Glauber dynamics of the Ising model with mixed couplings on the Shastry–Sutherland lattice

Every site of the Shastry–Sutherland lattice (each site has 4 axial bonds and 1 diagonal bond) has a spin + or −. A configuration's weight has a factor 3/4 per axial bond with equal spins and 10/9 per diagonal bond with equal spins. At rate 1 each site is redrawn given the rest. Bound the generator's least nonzero decay rate Δ, for all large periodic systems whose sides are multiples of 6 cells.

All bounds and ranges are rounded outwards (lower limits down, upper ones up). The percentage width comes from the printed bounds.

Dobrushin's bound. A one-site difference between two coupled copies heals at rate 1. It spreads to a neighbour no faster than its influence, the total variation by which it changes that neighbour's law. So Δ ≥ 1 − Σ influence. Throughout, outside neighbours are treated as independent, even if shared or adjacent, which only adds cases. A site's law, as one neighbour (the partner) changes, with one row for each value of its odds:
other neighbours | odds +:− without the partner | P(+) if the partner is +, − | influence (decimals rounded up)
axial bond:
axial +++, diagonal + | 15:32 | 45/173, 5/13 | 280/2249
axial +++, diagonal − | 243:640 | 729/3289, 81/241 | 0.1145
axial ++−, diagonal + | 5:6 | 5/13, 10/19 | 35/247
axial ++−, diagonal − | 27:40 | 81/241, 9/19 | 630/4579
axial +−−, diagonal + | 40:27 | 10/19, 160/241 | 630/4579
axial +−−, diagonal − | 6:5 | 9/19, 8/13 | 35/247
axial −−−, diagonal + | 640:243 | 160/241, 2560/3289 | 0.1145
axial −−−, diagonal − | 32:15 | 8/13, 128/173 | 280/2249
diagonal bond:
axial ++++ | 81:256 | 45/173, 729/3289 | 0.0385
axial +++− | 9:16 | 5/13, 81/241 | 152/3133
axial ++−− | 1:1 | 10/19, 9/19 | 1/19
axial +−−− | 16:9 | 160/241, 8/13 | 152/3133
axial −−−− | 256:81 | 2560/3289, 128/173 | 0.0385
Here 1 − (4·35/247 + 1·1/19) gives Δ ≥ 94/247.

Pairs. Minus the generator is a sum H of projectors hₓ = 1 − (conditional average over site x), which commute unless adjacent, so H² ≥ H + Σ{h,h′} over bonds. Also {h,h′} ≥ −c(h + h′), with c the two sites' maximal correlation given the rest. The largest distinct values:
bond | their odds without each other | joint weights | c²
axial | 5:6, 5:6 | [[25,40], [40,36]] | 700²/(65·76·65·76) = 1225/61009
diagonal | 1:1, 1:1 | [[10,9], [9,10]] | 19²/(19·19·19·19) = 1/361
So the largest c on each bond equals the largest influence, and this gains nothing on Dobrushin.

Clusters. A semidefinite program shares the products in H² among the bonds and the connected sets of k sites, so that each set's Σb{h,h′} + Σah is ≥ 0 for every boundary. Then Δ ≥ 1 − Σa, summed over the sets that contain a site.
k | shapes | boundary cases | Δ ≥ (each a constant) | Δ ≥ (each a depends on the neighbours) | unknowns in the latter | seconds
2 | 2 | 51 | 0.380 | 0.403 | 26 | 0.07
3 | 3 | 487 | 0.390 | 0.410 | 143 | 1
Without the positive products of non-neighbours, k = 3 gives 0.409.

Upper bound. Δ ≤ ⟨H²⟩/⟨H⟩ for any test function. Take Σεₓuₓ, with u = 1, −1 on +, − and ε changing sign across axial bonds only. With dₓ = hₓuₓ, the ratio is 1 + 2Σ_bonds Re(ε*ε′)⟨dd′⟩/Σ_sites |ε|²⟨d²⟩. Each average lies between its extremes over all boundary conditions of a surrounding patch:
patch | ⟨d²⟩ | ⟨dd′⟩ axial | ⟨dd′⟩ diagonal | Δ ≤
9 sites (0.02 s) | 0.893 to 0.917 | 0.116 to 0.124 | −0.0452 to −0.0418 | 0.449
14 sites (0.04 s) | 0.903 to 0.914 | 0.119 to 0.123 | −0.0444 to −0.0433 | 0.432
20 sites (1 s) | 0.909 to 0.913 | 0.121 to 0.1219 | −0.0442 to −0.0438 | 0.422
Per cell, the last is 1 + (−16·0.121 − 4·0.0438)/(4·0.913). So 0.410 ≤ Δ ≤ 0.422, a width of 2.8% of the upper bound.